Raising a lower bound with T1 and T2 operators, a few at a time: two Si–H σ bonds of trisilane with its Si2–H7 and Si2–H8 bonds stretched to 2.10 Å

Trisilane (H₈Si₃, SMILES [SiH3][SiH2][SiH3], with its heavy atoms numbered from the left), with its Si2–H7 and Si2–H8 bonds stretched from 1.47 to 2.10 Å. We keep 4 electrons in 4 atom-centred combinations of RHF/6-31G orbitals, and freeze the other 46. They are 1 = sp(Si2→H7), 2 = s(H7), 3 = sp(Si2→H8), 4 = s(H8).

Let a_p and b_p remove an up and a down electron from orbital p, and E_pq = a_p†a_q + b_p†b_q. Then H = Σ h_pq E_pq + ½ Σ (pq|rs) (E_pq E_rs − δ_qr E_ps) is defined by these rounded integrals, with h_pq = h_qp and (pq|rs) = (qp|rs) = (rs|pq). Any others are set to zero. That can drop small repulsion integrals, apart from their mean field, which we add to h. With that and the rounding, this H is only a model of the active space. Energies are in millihartree.
h11 = −1154, h22 = −1149, h33 = −1154, h44 = −1149, h12 = −139, h13 = −83, h14 = −4, h23 = −4, h24 = −1, h34 = −139
(11|11) = 432, (11|22) = 299, (11|33) = 362, (11|44) = 222, (22|22) = 678, (22|33) = 222, (22|44) = 158, (33|33) = 432, (33|44) = 299, (44|44) = 678
(12|12) = 8, (13|13) = 37, (14|14) = 2, (23|23) = 2, (34|34) = 8
(11|13) = 17, (11|14) = 3, (11|23) = −2, (11|34) = −11, (22|12) = −4, (22|13) = 13, (22|14) = 4, (22|23) = −9, (22|34) = −6, (33|12) = −11, (33|13) = 17, (33|14) = −2, (33|23) = 3, (44|12) = −6, (44|13) = 13, (44|14) = −9, (44|23) = 4, (44|34) = −4
(12|13) = 2, (13|14) = −3, (13|23) = −3, (13|34) = 2

E₀ is the lowest energy of this finite-basis H for 4 electrons with total spin 0. ⟨H⟩ is linear in the moments γ_pq = ⟨E_pq⟩ and Γ(pq|rs) = ⟨E_pq E_rs⟩ − δ_qr γ_ps, the spin-free one- and two-electron reduced density matrices (RDMs). As H is real, we can take the state to be real, with γ_pq = γ_qp and Γ(pq|rs) = Γ(rs|pq) = Γ(qp|sr). Minimizing ⟨H⟩ over all values of the moments that meet a chosen set of necessary conditions is a semidefinite program, and gives a lower bound (the variational 2-RDM method, or bootstrap).

Our operators are the excitations E_pq, the triplet excitations M_pq = √6 b_p†a_q, the singlet pairs S_pq = b_q a_p + b_p a_q, the triplet pairs T_pq = √6 a_q a_p, the hole pairs S† and T†, and c_p = √2 a_p and c†. The square roots only clear fractions. Averaging a state over all directions of its spin leaves γ and Γ unchanged, so we always do so, for trial states too. Then γ and Γ determine the averages of our operators' products, through ⟨a_p†a_q⟩ = γ_pq/2, ⟨a_p†b_r†b_s a_q⟩ = [2Γ(pq|rs) + Γ(ps|rq)]/6 and ⟨a_p†a_r†a_s a_q⟩ = [Γ(pq|rs) − Γ(ps|rq)]/6, and the same with a and b exchanged.

The N-representability conditions that we impose are:
- Sum rules, two for the number of electrons and one for the total spin: Σ γ_pp = 4, Σ_r Γ(pq|rr) = 3γ_pq and Σ_r Γ(pr|rq) = 0.
- The square O†O has ⟨O†O⟩ ≥ 0 for every real combination O of the operators in a chosen basis, so that their moment matrix ⟨A†B⟩ is positive semidefinite. It has a block for each type of operator, and the constant 1 counts as type E. Complete blocks give the P (S, T), Q (S†, T†) and G (E, M) conditions.

For a cubic operator O, the three-body terms cancel in the anticommutator {O†, O} = O†O + OO†, which we take as its square. So ⟨{O†, O}⟩ ≥ 0 is one more condition on the same moments (Erdahl). Cubic operators in the basis get blocks of their own, with entries ⟨{A†, B}⟩. The blocks Ec and Ma hold the products E_pq c_r (spin 1/2) and M_pq a_r (spin 3/2), and if complete they give the T2 condition. Sc and Ta hold S_pq c_r (spin 1/2) and T_pq a_r (spin 3/2), and give T1. Not all are independent, as S_pq c_r + S_qr c_p + S_rp c_q = 0.

This H is small enough to diagonalize, so we do that first. To make a trial state, we take the main kets of the exact lowest state, and optimize and round their amplitudes. This trial state, which we don't normalize, gives an upper bound. In its kets, pq creates the singlet pair a_p†b_q† + a_q†b_p†, and pp creates a_p†b_p†.
ψ = 200|12 34⟩ + 148|12 44⟩ + 148|22 34⟩ + 115|11 34⟩ + 115|12 33⟩ + 104|22 44⟩ + 94|11 44⟩ + 94|22 33⟩ + 65|11 33⟩ − 18|11 24⟩ − 18|24 33⟩ + 10|13 24⟩ + 10|14 22⟩ + 10|23 44⟩ − 8|11 23⟩ − 8|14 33⟩ + 4|13 22⟩ + 4|13 44⟩ − 3|11 22⟩ − 3|33 44⟩
Its energy is U ≈ −3476.471, and its correlation energy, counted from the determinant of its most occupied natural orbitals, is 51. The orbitals hold 0.93, 1.07, 0.93 and 1.07 electrons. By the gap we mean U minus the lower bound, and by a gain or loss a rise or fall of the lower bound. We also use E₀ to judge our progress and decide when to stop.

We start with every linear and quadratic operator in the basis. The bound is then −3477.410.

At each step we look for single operators or small groups that would rule out the current minimizer, and shortlist them, mainly by cheap estimates that use ψ. We try each candidate by solving again, and keep the one that raises the bound most per operator. Those that we show or work through are picked afterwards: the winner, and a sample that favours large gains and violations. Choices are made before rounding, and ties or very near ties are broken arbitrarily. Gains, losses and computed bounds follow from the rounded gaps, so a very small gain or loss shows as zero. Moments, matrix entries, weights and other diagnostics are each rounded from unrounded values, so they can disagree in the last digits, or show as zero when small. Numbers are computed in floating point unless they are called proved. Proved bounds are rounded outwards, and the windows between them come from the printed numbers, as do percentages. By the minimizer we mean the optimal moments, taken near their analytic centre if they aren't unique.

The dual solution is a certificate: it writes ⟨H⟩ as the bound plus nonnegative terms, such as weighted squares. A term's slack is its value in ψ, so the slacks add up to the gap and show where the bound, or ψ, falls short. In a tight certificate, an operator's square can therefore have a large weight only if the operator nearly annihilates ψ. A certificate's split into squares isn't unique, so squares that we quote in different places can come from different splits.

Step 1. The gap is 0.939. We try 22 candidates, and show 10.
Terms with most slack, taking at most one from each block: the square of E33 + 0.8 E44 + 0.21 E24 − 1.61 + … with weight 139 has 0.30; the square of M33 + 0.53 M44 + 0.47 M22 + 0.35 M12 + … with weight 63 has 0.25; the square of S13 + 0.98 S24 − 0.96 S14 − 0.96 S23 + … with weight 3.8 has 0.09.
(a) The minimizer has Γ(13|31) = −0.476 (−0.455 in ψ; coefficient 37 in ⟨H⟩, counting every term with this moment). For A = S13c2, B = S23c1, C = S11c4 and D = S24c3,
⟨{A†, A}⟩ = 4 − 2γ11 − 2γ22 − 2γ33 + Γ(11|22) + 2Γ(11|33) + 2Γ(13|31) + Γ(22|33) = 0.573
⟨{A†, B}⟩ = −2 + γ11 + γ22 + γ33 − Γ(11|33) + Γ(12|21) − Γ(13|31) − Γ(22|33) − Γ(23|32) = 0.680, ⟨{B†, B}⟩ = 4 − 2γ11 − 2γ22 − 2γ33 + Γ(11|22) + Γ(11|33) + 2Γ(22|33) + 2Γ(23|32) = 0.796
⟨{A†, C}⟩ = 2Γ(13|42) = −0.839, ⟨{B†, C}⟩ = −2Γ(12|43) − 2Γ(13|42) = −0.931, ⟨{C†, C}⟩ = 8 − 8γ11 − 4γ44 + 4Γ(11|11) + 4Γ(11|44) = 1.31
⟨{A†, D}⟩ = γ14 − Γ(12|24) − Γ(13|34) − Γ(14|22) − Γ(14|33) = 0.030, ⟨{B†, D}⟩ = γ14 − Γ(12|24) + Γ(13|34) − Γ(14|22) = 0.12, ⟨{C†, D}⟩ = −2Γ(12|13) = −0.07, ⟨{D†, D}⟩ = 4 − 2γ22 − 2γ33 − 2γ44 + Γ(22|33) + 2Γ(22|44) + 2Γ(24|42) + Γ(33|44) = 0.59
So O = A − 0.6B + 0.2C + 0.1D has ⟨{O†, O}⟩ = −0.022, against 0.0052 in ψ.
Adding S11c4, S13c2, S23c1 and S24c3 gains 0.551.
(b) The minimizer has Γ(13|31) = −0.476 (−0.455 in ψ; coefficient 37 in ⟨H⟩). For A = S13c2, B = S23c1 and C = S11c4,
⟨{A†, A}⟩ = 4 − 2γ11 − 2γ22 − 2γ33 + Γ(11|22) + 2Γ(11|33) + 2Γ(13|31) + Γ(22|33) = 0.573
⟨{A†, B}⟩ = −2 + γ11 + γ22 + γ33 − Γ(11|33) + Γ(12|21) − Γ(13|31) − Γ(22|33) − Γ(23|32) = 0.680, ⟨{B†, B}⟩ = 4 − 2γ11 − 2γ22 − 2γ33 + Γ(11|22) + Γ(11|33) + 2Γ(22|33) + 2Γ(23|32) = 0.796
⟨{A†, C}⟩ = 2Γ(13|42) = −0.839, ⟨{B†, C}⟩ = −2Γ(12|43) − 2Γ(13|42) = −0.931, ⟨{C†, C}⟩ = 8 − 8γ11 − 4γ44 + 4Γ(11|11) + 4Γ(11|44) = 1.31
So O = A − 0.6B + 0.2C has ⟨{O†, O}⟩ = −0.016, against 0.0083 in ψ.
Adding S11c4, S13c2 and S23c1 gains 0.226, though none of them helps alone.
Gains from other candidates: M11a2 and M42a4 → 0.045; M21a4, M22a3, M31a4 and M43a4 → 0.304; M32a3 and M42a4 → 0.045; S12c3 and S23c1 → 0.045; S13c2, S22c1 and S24c3 → 0.115; S13c2, S22c1, S24c3 and S44c1 → 0.150; S13c2, S23c1 and S24c3 → 0.349; S13c4 and S14c3 → 0.045.
We keep S11c4, S13c2, S23c1 and S24c3.

Step 2. The gap is 0.388. We try 23 candidates.
Slack in each block or other part of the certificate, leaving out any that rounds to zero: E 0.161, M 0.045, S 0.051, S† 0.083, T 0.004, T† 0.005, Sc 0.039.
Terms with most slack: the square of E44 + 0.78 E33 + 0.43 E11 − 2.21 + … with weight 406 has 0.09; the square of S12† + 0.93 S22† + 0.87 S34† + 0.75 S44† + … with weight 13 has 0.040; the square of S13c2 − 0.73 S23c1 + 0.14 S11c4 + 0.11 S24c3 with weight 36 has 0.039.
As a check, we then solve for each operator not yet in block Sc, with these gains: S11c2 → 0.000; S11c3 → 0.000; S12c3 → 0.000; S12c4 → 0.000; S13c4 → 0.007; S14c2 → 0.000; S14c3 → 0.007; S22c1 → 0.128; S22c3 → 0.000; S22c4 → 0.000; S23c4 → 0.019; S24c1 → 0.001; S33c1 → 0.004; S33c2 → 0.009; S33c4 → 0.069; S34c1 → 0.007; S34c2 → 0.019; S44c1 → 0.031; S44c2 → 0.010; S44c3 → 0.006.
The best of these is also the best of our candidates. We keep S22c1, which takes three electrons from sp(Si2→H7) and s(H7). To see why S22c1 and S13c2 go together, note that S22c1|14 22⟩ = −2 S13c2|12 34⟩. These kets have amplitudes 10 and 200 in ψ, so they cancel in S22c1 + 0.1 S13c2. Its square averages to 0.00073 in ψ, against 0.0052 for S22c1 alone. The new certificate has S22c1 in the square of S22c1 + 0.17 S13c2 + 0.05 S11c4 − 0.03 S24c3 + …, with weight 80.

Step 3. The gap is 0.260. We try 25 candidates, and show 10.
Terms with most slack: the square of E11 + 0.38 E21 + 0.34 E44 − 1.32 + … with weight 202 has 0.06; the square of S13c2 − 0.84 S22c1 − 0.81 S23c1 + 0.13 S24c3 + … with weight 22 has 0.05.
(a) The minimizer has Γ(14|41) = −0.4620 (−0.4654 in ψ; coefficient 2 in ⟨H⟩) and Γ(12|13) = 0.043 (0.039 in ψ; coefficient 4 in ⟨H⟩). For A = M13a4, B = M41a2 and C = M21a4,
⟨{A†, A}⟩ = 3γ11 − 2Γ(11|33) − 2Γ(11|44) − Γ(13|31) − Γ(14|41) + Γ(33|44) − Γ(34|43) = 0.0169
⟨{A†, B}⟩ = 0, ⟨{B†, B}⟩ = 3γ44 + Γ(11|22) − 2Γ(11|44) − Γ(12|21) − Γ(14|41) − 2Γ(22|44) − Γ(24|42) = 0.0047
⟨{A†, C}⟩ = −3Γ(12|13) = −0.1291, ⟨{B†, C}⟩ = −3Γ(24|24) = 0.016, ⟨{C†, C}⟩ = 3γ22 − 2Γ(11|22) + Γ(11|44) − Γ(12|21) − Γ(14|41) − 2Γ(22|44) − Γ(24|42) = 0.973
So O = A − 0.4B + 0.14C has ⟨{O†, O}⟩ = −0.0012, against 0.00075 in ψ.
Adding M13a4, M21a4 and M41a2 gains 0.020, though none of them helps alone.
(b) The minimizer has Γ(11|23) = −0.040 (−0.033 in ψ; coefficient −4 in ⟨H⟩). For A = S22c1, B = S23c1, C = S24c3 and D = S11c3,
⟨{A†, A}⟩ = 8 − 4γ11 − 8γ22 + 4Γ(11|22) + 4Γ(22|22) = 0.00513
⟨{A†, B}⟩ = −4γ23 + 2Γ(11|23) + 4Γ(22|23) = −0.0559, ⟨{B†, B}⟩ = 4 − 2γ11 − 2γ22 − 2γ33 + Γ(11|22) + Γ(11|33) + 2Γ(22|33) + 2Γ(23|32) = 0.766
⟨{A†, C}⟩ = 2Γ(13|24) = 0.0136, ⟨{B†, C}⟩ = γ14 − Γ(12|24) + Γ(13|34) − Γ(14|22) = 0.137, ⟨{C†, C}⟩ = 4 − 2γ22 − 2γ33 − 2γ44 + Γ(22|33) + 2Γ(22|44) + 2Γ(24|42) + Γ(33|44) = 0.62
⟨{A†, D}⟩ = −4Γ(12|32) = 0.0071, ⟨{B†, D}⟩ = 2γ12 − 2Γ(11|12) − 2Γ(12|33) − 2Γ(13|32) = 0.181, ⟨{C†, D}⟩ = 4Γ(12|14) = 0.02, ⟨{D†, D}⟩ = 8 − 8γ11 − 4γ33 + 4Γ(11|11) + 4Γ(11|33) = 1.22
So O = A + 0.08B − 0.04C − 0.02D has ⟨{O†, O}⟩ = −0.00023, against 0.00055 in ψ.
Adding S11c3 gains 0.012.
Gains from other candidates: M13a4 and M21a4 → 0.001; S23c4 → 0.059; S24c1 → 0.005; S33c1 → 0.028; S33c2 → 0.005; S34c2 → 0.059; S44c1 → 0.045; S44c3 → 0.003.
We keep S23c4, which takes three electrons from s(H7), sp(Si2→H8) and s(H8). Note that S24c3|12 34⟩ = S23c4|12 34⟩ and S24c3|13 24⟩ = −2 S23c4|12 34⟩. In ψ, |12 34⟩ and |13 24⟩ have amplitudes 200 and 10, so they cancel in S24c3 − 0.9 S23c4. Its square averages to 0.044 in ψ, against 0.63 for S24c3 alone. The new certificate has S23c4 in the square of S13c2 − 0.77 S23c1 + 0.41 S23c4 − 0.33 S24c3 + …, with weight 34.

Step 4. The gap is 0.201. We try 23 candidates.
As a check, we then solve for each operator not yet in block Sc, with these gains: S11c2 → 0.019; S11c3 → 0.025; S12c3 → 0.000; S12c4 → 0.018; S13c4 → 0.000; S14c2 → 0.018; S14c3 → 0.001; S22c3 → 0.024; S22c4 → 0.018; S24c1 → 0.016; S33c1 → 0.017; S33c2 → 0.001; S33c4 → 0.048; S34c1 → 0.000; S34c2 → 0.000; S44c1 → 0.031; S44c2 → 0.001; S44c3 → 0.001.
The best of these is also the best of our candidates. We keep S33c4, which takes three electrons from sp(Si2→H8) and s(H8). The new certificate has S33c4 in the square of S22c1 + 0.82 S33c4 − 0.56 S24c3 + 0.36 S23c4 + …, with weight 20.

Step 5. The gap is 0.153. We try 23 candidates, and show 11.
Slack by part: E 0.098, M 0.002, S 0.009, S† 0.021, Sc 0.023.
Terms with most slack: the square of E44 + 0.89 E11 + 0.38 E33 − 2.27 + … with weight 205 has 0.048; the square of S11† + 0.93 S12† + 0.62 S33† + 0.52 S13† + … with weight 14 has 0.014.
(a) For A = S22c1, B = S23c1, C = S24c3 and D = S22c3,
⟨{A†, A}⟩ = 8 − 4γ11 − 8γ22 + 4Γ(11|22) + 4Γ(22|22) = 0.005841
⟨{A†, B}⟩ = −4γ23 + 2Γ(11|23) + 4Γ(22|23) = −0.05993, ⟨{B†, B}⟩ = 4 − 2γ11 − 2γ22 − 2γ33 + Γ(11|22) + Γ(11|33) + 2Γ(22|33) + 2Γ(23|32) = 0.7604
⟨{A†, C}⟩ = 2Γ(13|24) = 0.01023, ⟨{B†, C}⟩ = γ14 − Γ(12|24) + Γ(13|34) − Γ(14|22) = 0.1319, ⟨{C†, C}⟩ = 4 − 2γ22 − 2γ33 − 2γ44 + Γ(22|33) + 2Γ(22|44) + 2Γ(24|42) + Γ(33|44) = 0.623
⟨{A†, D}⟩ = −4γ13 + 4Γ(13|22) = 0.0288, ⟨{B†, D}⟩ = 2γ12 − 2Γ(12|22) + 2Γ(13|32) = −0.050, ⟨{C†, D}⟩ = −4γ24 + 4Γ(22|24) + 2Γ(24|33) = −0.008, ⟨{D†, D}⟩ = 8 − 8γ22 − 4γ33 + 4Γ(22|22) + 4Γ(22|33) = 1.30
So O = A + 0.08B − 0.034C − 0.02D has ⟨{O†, O}⟩ = −0.000057, against 0.00046 in ψ.
Adding S22c3 gains 0.019.
(b) The minimizer has γ14 = 0.0075 (0.0050 in ψ; coefficient −8 in ⟨H⟩). For A = S33c4, B = S22c1 and C = S33c1,
⟨{A†, A}⟩ = 8 − 8γ33 − 4γ44 + 4Γ(33|33) + 4Γ(33|44) = 0.02104
⟨{A†, B}⟩ = 0, ⟨{B†, B}⟩ = 8 − 4γ11 − 8γ22 + 4Γ(11|22) + 4Γ(22|22) = 0.00584
⟨{A†, C}⟩ = −4γ14 + 4Γ(14|33) = −0.15727, ⟨{B†, C}⟩ = 4Γ(23|23) = −0.0175, ⟨{C†, C}⟩ = 8 − 4γ11 − 8γ33 + 4Γ(11|33) + 4Γ(33|33) = 1.2210
So O = A + 0.4B + 0.13C has ⟨{O†, O}⟩ = −0.00010, against 0.00056 in ψ.
Adding S33c1 gains 0.005.
Gains from other candidates: S11c2 → 0.017; S11c3 → 0.018; S12c4 → 0.016; S14c2 and S22c4 → 0.024; S22c4 → 0.013; S24c1 → 0.016; S33c2 → 0.007; S33c2 and S44c1 → 0.013; S44c2 → 0.008.
We keep S22c3, which takes three electrons from s(H7) and sp(Si2→H8).

In tables, O combines the new operators, and perhaps some already in the basis, so that its square has a negative average at the minimizer.

Step 6. The gap is 0.134. We try 22 candidates, and show 6.
add | O | ⟨{O†, O}⟩ | in ψ | gain
M11a2, M32a3, M41a2 | M41a2 − 0.5 M11a2 − 0.06 M32a3 | −0.0016 | 0.0011 | 0.003
S11c2 | S11c2 + 0.8 S22c1 + 0.12 S22c3 + 0.1 S13c2 | −0.0019 | 0.0015 | 0.003
S11c3 | S22c1 + 0.47 S13c2 − 0.23 S11c3 + 0.21 S22c3 − 0.14 S23c1 + 0.1 S11c4 | −0.00046 | 0.00063 | 0.003
S14c3 | S13c2 − 0.66 S23c1 − 0.6 S33c4 + 0.2 S11c4 + 0.2 S24c3 − 0.03 S14c3 | −0.00046 | 0.00047 | 0.008
S22c4 | S24c3 − 0.76 S23c4 − 0.6 S33c4 + 0.44 S22c4 − 0.25 S11c4 − 0.08 S22c3 | −0.0021 | 0.0019 | 0.013
S44c1 | S24c3 − 0.66 S23c4 + 0.26 S11c4 + 0.2 S44c1 + 0.15 S13c2 + 0.02 S22c3 | −0.0011 | 0.00036 | 0.006
We keep S22c4, which takes three electrons from s(H7) and s(H8).

Step 7. The gap is 0.121. We try 22 candidates, and show 8.
add | O | ⟨{O†, O}⟩ | in ψ | gain
M11a2, M32a3, M41a2 | M41a2 − 0.4 M11a2 − 0.06 M32a3 | −0.00085 | 0.00086 | 0.004
S11c2 | S11c2 + 0.8 S22c1 + 0.12 S22c3 + 0.1 S13c2 | −0.0019 | 0.0015 | 0.005
S11c3 | S22c1 + 0.47 S13c2 − 0.2 S11c3 + 0.18 S22c3 − 0.16 S23c1 + 0.1 S11c4 | −0.00035 | 0.00041 | 0.004
S13c4 | S13c2 − 0.67 S23c1 − 0.5 S33c4 + 0.19 S11c4 + 0.18 S24c3 − 0.03 S13c4 | −0.00046 | 0.00029 | 0.009
S14c3 | S13c2 − 0.67 S23c1 − 0.5 S33c4 + 0.19 S11c4 + 0.18 S24c3 − 0.03 S14c3 | −0.00045 | 0.00034 | 0.009
S44c2 | S13c2 − 0.67 S23c1 − 0.5 S33c4 + 0.19 S11c4 + 0.18 S24c3 + 0.02 S44c2 | −0.00060 | 0.00016 | 0.010
S33c2 | S13c2 − 0.67 S23c1 − 0.5 S33c4 + 0.19 S11c4 + 0.17 S24c3 + 0.02 S33c2 | −0.00059 | 0.00015 | 0.010
S44c3 | S13c2 − 0.7 S23c1 − 0.4 S33c4 + 0.3 S44c3 + 0.15 S23c4 + 0.14 S11c4 | −0.00063 | 0.00027 | 0.010
We keep S44c2, which takes three electrons from s(H7) and s(H8). The new certificate has S44c2 in the square of S13c2 − 0.75 S23c1 − 0.54 S22c1 + 0.018 S44c2 + …, with weight 19.

Step 8. The gap is 0.111. We try 22 candidates, and show 6.
Slack by part: E 0.079, M 0.006, S 0.006, S† 0.013, Sc 0.007.
Terms with most slack: the square of E44 − 0.49 E43 + 0.43 E11 − 1.18 + … with weight 146 has 0.042.
add | O | ⟨{O†, O}⟩ | in ψ | gain
M11a2, M32a3, M41a2 | M41a2 − 0.4 M11a2 − 0.06 M32a3 | −0.00072 | 0.00086 | 0.004
S11c2 | S11c2 + 0.8 S22c1 + 0.12 S22c3 + 0.1 S13c2 | −0.0017 | 0.0015 | 0.005
S12c4 | S24c3 − 0.74 S23c4 − 0.6 S33c4 + 0.57 S22c4 − 0.38 S11c4 − 0.08 S12c4 | −0.00026 | 0.00053 | 0.002
S24c1, S44c1 | S33c4 − 0.5 S22c4 + 0.49 S11c4 + 0.19 S44c1 − 0.18 S24c1 − 0.03 S44c2 | −0.0011 | 0.0016 | 0.016
S44c1, S44c3 | S33c4 + 0.8 S24c3 − 0.7 S44c3 − 0.5 S23c4 + 0.3 S44c1 + 0.14 S11c4 | −0.0046 | 0.0013 | 0.009
S44c3 | S13c2 − 0.77 S23c1 + 0.7 S44c3 + 0.58 S23c4 − 0.53 S24c3 − 0.03 S44c2 | −0.00054 | 0.0015 | 0.003
We keep S24c1 and S44c1. Note that S24c3|22 34⟩ = −0.5 S44c1|12 44⟩. These kets have amplitudes 148 and 148 in ψ, so they cancel in S24c3 + 0.5 S44c1. Its square averages to 0.10 in ψ, against 0.63 for S24c3 alone. The new certificate has S44c1 in the square of S22c1 − 0.89 S11c4 + 0.75 S22c4 − 0.61 S24c3 − 0.26 S44c1 + …, with weight 5.3, and its cross terms with S44c1 supply −10 of the coefficient −18 of Γ(14|44) in ⟨H⟩.

Step 9. The gap is 0.095. We try 14 candidates, and show 5.
add | O | ⟨{O†, O}⟩ | in ψ | gain
S11c2 | S11c2 − 0.91 S13c2 + 0.7 S23c1 + 0.15 S22c3 − 0.1 S22c4 − 0.1 S23c4 | −0.0015 | 0.00080 | 0.001
S11c3 | S22c1 − 0.75 S22c3 + 0.63 S11c3 − 0.3 S23c1 − 0.21 S24c1 + 0.2 S13c2 | −0.00078 | 0.0017 | 0.002
S11c3, S44c3 | S22c3 − 0.86 S11c3 − 0.7 S22c1 − 0.5 S44c3 + 0.3 S24c1 + 0.21 S23c1 | −0.0017 | 0.0013 | 0.005
S13c4, S14c3, S33c1 | (no short one found with round coefficients and a sizeable violation) | – | – | 0.024
S13c4, S33c1 | S33c4 + 0.85 S44c1 − 0.63 S33c1 + 0.24 S13c4 + 0.2 S23c4 − 0.04 S22c4 | −0.0013 | 0.00084 | 0.010
We keep S13c4, S14c3 and S33c1. Note that (S33c1)†|12 44⟩ = (S44c1)†|12 33⟩. These kets have amplitudes 148 and 115 in ψ, so they cancel in the adjoint of S33c1 − 1.3 S44c1. Its square averages to 0.24 in ψ, against 1.2 for S33c1 alone. The new certificate has S33c1 in the square of S44c1 − 0.92 S33c1 + 0.23 S13c4 + 0.17 S22c4 + …, with weight 25.

Step 10. The gap is 0.071. We try 10 candidates, and show 4.
Terms with most slack: the square of E11 + 0.41 E33 + 0.37 E21 − 1.58 + … with weight 188 has 0.024; the square of S44† + 0.72 S22† − 0.55 S13† − 0.43 S24† + … with weight 7.6 has 0.015.
add | O | ⟨{O†, O}⟩ | in ψ | gain
M11a2, M32a3, M41a2 | M41a2 − 0.3 M11a2 − 0.054 M32a3 | −0.00019 | 0.00061 | 0.001
S11c2 | S11c2 − 0.3 S22c1 + 0.19 S22c3 + 0.1 S24c1 − 0.03 S14c3 | −0.00030 | 0.000080 | 0.005
S11c3 | S22c3 − 0.87 S11c3 + 0.27 S23c1 + 0.27 S24c1 + 0.16 S13c4 + 0.08 S44c2 | −0.0013 | 0.00011 | 0.027
S44c3 | S44c3 + 0.4 S13c4 − 0.2 S14c3 + 0.2 S33c4 + 0.06 S44c2 | −0.0013 | 0.00051 | 0.023
We keep S11c3, which takes three electrons from sp(Si2→H7) and sp(Si2→H8). Note that (S11c3)†|22 34⟩ = (S22c3)†|11 34⟩. These kets have amplitudes 148 and 115 in ψ, so they cancel in the adjoint of S11c3 − 1.3 S22c3. Its square averages to 0.24 in ψ, against 1.2 for S11c3 alone. The new certificate has S11c3 in the square of S22c3 − 0.85 S11c3 + 0.38 S24c1 + 0.24 S22c4 + …, with weight 21.

With 16 operators added, the bound is −3476.515 and the gap is 0.044. We stop here, because little is left to gain in this way.

Gains from completing one block: Ec → 0.038; Ma → 0.018; Sc → 0.018; Ta → 0.000.
Completing every cubic block would leave a gap of 0.005.

The sum-of-squares certificate for the conditions that we chose, rounded to rational numbers and verified in exact arithmetic, proves E₀ ≥ −3476.515. These are some of its main squares:
weight | operator | slack
53 | S12† + 0.86 S22† + 0.65 S11† + 0.16 S13† + … | 0.006
51 | S34† + 0.9 S44† + 0.61 S33† + 0.17 S13† + … | 0.004
62 | S22c1 − 0.15 S24c3 − 0.14 S11c4 − 0.13 S13c4 + … | 0.001
22 | S44c1 − 0.95 S33c1 + 0.25 S13c4 + 0.22 S22c4 + … | 0.001
21 | S13c2 − 0.8 S23c1 − 0.75 S24c3 + 0.71 S23c4 + … | 0.001
20 | S22c3 − 0.85 S11c3 + 0.39 S24c1 + 0.28 S22c4 + … | 0.001
The operator S34† + 0.9 S33† puts an electron into the bonding combination of s(H8) and sp(Si2→H8), φ4 + 0.9φ3 (where φ_p is orbital p), which already holds 1.92 electrons. So its square averages to only 0.15 in ψ, against 1.4 for S34† alone.

With the trial state, we have proved −3476.515 ≤ E₀ ≤ −3476.470, a window of 0.045, or 0.088% of ψ's correlation energy. Our earlier diagonalization gave E₀ ≈ −3476.476, so the lower bound is off by 0.039 and the upper by 0.006.